Temple's bound for He₂H₁₀¹³⁺ as an eclipsed pentagonal dumbbell

Nucleus 1 (charge 2) is at (0,0,0.8); nucleus 2 (charge 2) is at (0,0,−0.8); nuclei 3–7 (charge 1) are at height z = 1.6, 1.7 from the z axis, at azimuths 0°, 72°, …, 288°; nuclei 8–12 (charge 1) are at height z = −1.6, 1.7 from the z axis, at azimuths 0°, 72°, …, 288°. They are held fixed. An electron in ℝ³, at distances r₁, …, r₁₂ from them, has H = −½Δ − 2/r₁ − 2/r₂ − 1/r₃ − … − 1/r₁₂ in atomic units. We enclose its ground energy E from a trial function's mean ⟨H⟩ and variance σ².

Bounds are rounded outwards (lower ones down, upper ones up), and gaps come from the printed numbers. Each basis's ⟨H⟩ and Eckart's numerator are rounded up, and ρ and Eckart's denominator down.

The point group D₅h makes the sites within {1,2} and {3–12} equivalent. The distances, which the sums use unrounded, are
site | to 1,2 | to 3–12 | others' charge/distance, summed | ⟨H⟩ in its 1s orbital
1 | 1.6 | 1.88 (×5), 2.94 (×5) | 5.61 | −7.60
3 | 1.88, 2.94 | 1.998 (×2), 3.2, 3.23 (×2), 3.77 (×2), 4.55 (×2) | 4.65 | −5.00

The ground state has no node, so the group leaves it unchanged, and all trial functions below are invariant too. If ρ is at most the next level of that symmetry, then ⟨(H−E)(H−ρ)⟩ ≥ 0, so E ≥ ⟨H⟩ − σ²/(ρ − ⟨H⟩) once ⟨H⟩ < ρ. Birman–Schwinger with N Sturmian shells on each of the 12 sites and a bounded tail certifies these floors under the first three such levels:
N | lowest | second | third | time
2 | −18.1 | −14.3 | −12.7 | 50 ms
4 | −9.91 | −7.04 | −6.71 | 40 ms
6 | −8.28 | −5.75 | −5.49 | 60 ms
8 | −8.00 | −5.53 | −5.19 | 0.1 s
12 | −7.90 | −5.49 | −5.11 | 0.6 s
18 | −7.878 | −5.474 | −5.089 | 6.5 s
So take ρ = −5.48.

As a first trial function u, add up
2e^(−0.4rᵢ²) + 10e^(−2rᵢ²) + 7e^(−12rᵢ²) for i = 1,2.
With T = −½Δ and V = T − H, normalized u has ⟨T⟩ = 1.79, ⟨V⟩ = 9.58, ‖Tu‖² = 13.05, 2⟨Tu,Vu⟩ = 54.31 and ⟨V²⟩ = 105.79. So ⟨H⟩ is in [−7.80, −7.79] and σ² = ‖Hu‖² − ⟨H⟩² ≈ 13.05 − 54.31 + 105.79 − 60.73, from unrounded integrals, is at most 3.81, which gives E ≥ −7.80 − 3.81/2.31 ≥ −9.45.

Now give each site Gaussians with exponents 0.1×2.5ʲ, j = 0–31 for s, 1–10 for p, 1–6 for d and 2–4 for f, and keep their combinations of that symmetry; the interval integrals take 70 s. Temple uses the Ritz vector, and Lehmann's bound is Temple's maximized over the basis, which grows in j or in angular momentum, whichever gives the smaller σ². The split is the percentage of σ² within 0.06 of a site, from 0.06 to 0.6, and beyond 0.6 (uncertified).
basis | size | ⟨H⟩ | σ² ≤ | split | Temple | Lehmann | its gap/(−E)
s, j≤3 | 8 | −7.673 | 4.35 | 39/52/9 | −9.66 | −8.51 | 11%
s, j≤6 | 14 | −7.836 | 2.97 | 85/13/2 | −9.10 | −8.33 | 6.3%
s, j≤10 | 22 | −7.841 | 0.683 | 83/6/11 | −8.14 | −8.04 | 2.5%
s, j≤15 | 32 | −7.8412 | 0.174 | 34/23/43 | −7.915 | −7.900 | 0.75%
sp, j≤15 | 62 | −7.8668 | 0.0701 | 82/6/12 | −7.897 | −7.890 | 0.29%
sp, j≤20 | 72 | −7.86686 | 0.0193 | 36/21/43 | −7.8750 | −7.8725 | 0.072%
spd, j≤20 | 96 | −7.86774 | 0.00824 | 75/8/17 | −7.8712 | −7.8708 | 0.039%
spd, j≤25 | 106 | −7.867745 | 0.00286 | 28/22/50 | −7.86895 | −7.86866 | 0.012%
spdf, j≤25 | 121 | −7.867839 | 0.000774 | 78/8/14 | −7.86817 | −7.86814 | 0.0038%
spdf, j≤31 | 133 | −7.8678391 | 0.000219 | 21/29/50 | −7.867931 | −7.867910 | 0.00090%
In the last row Temple's bound is 0.000219/2.39 ≈ 9.2×10⁻⁵ under ⟨H⟩, and beats the Sturmian floor −7.878.

Raising the top exponent from 24 to 954 divides σ² by 4.3 and lifts Temple's bound by 0.96, while the unrounded ⟨H⟩ moves by 0.005. A missing cusp costs variance in proportion to (charge × ψ)² at the site. The best ψ has |ψ| = 1.1 at {1,2} and |ψ| = 0.026 at {3–12}, which, counting every site, predicts shares of 100% and <1%; within 0.06 of the sites, the row s, j≤6 has 100% and <1%. In the row s, j≤3, Lehmann's vector cuts Temple's error, measured from −7.8678391, 2.8-fold although only 55% of it is the wanted state; 27% is the last row's second Ritz state, at −5.47.

Leaving out some of the 133 functions moves the two unrounded bounds as follows:
left out | ⟨H⟩ rises by | Lehmann falls by
j>10 | 2.2×10⁻⁵ | 0.11
exponents up to 0.25 | 3.0×10⁻⁷ | 1.2×10⁻⁶
p | 0.0036 | 0.0029
d | 0.00072 | 0.0012
f | 9.4×10⁻⁵ | 0.00052
those on {1,2} | 0.40 | 0.39
those on {3–12} | 0.00066 | 0.00089

The second level's floor from N = 2, −14.3, is under E itself and can't serve as ρ. With ρ = −7.04 from N = 4, Temple's last gap would be 0.00026 in place of 9.2×10⁻⁵. Ignoring symmetry, ρ couldn't exceed the first excited level, about −7.194 (uncertified), which would widen the gap at least 3.5-fold. Lehmann's method with two levels under ρ = −5.09 gives E ≥ −7.867900. Its floor for the second level of this symmetry, with the second Ritz value, puts that level in [−5.47180, −5.47104], which is [2.39603, 2.39686] above E. By Eckart's inequality, at most (⟨H⟩ − E)/(ρ − E) ≤ 6.1×10⁻⁵/2.38 ≤ 2.6×10⁻⁵ of the last Ritz vector's squared norm lies outside the true state. Altogether −7.8679 ≤ E ≤ −7.8678391.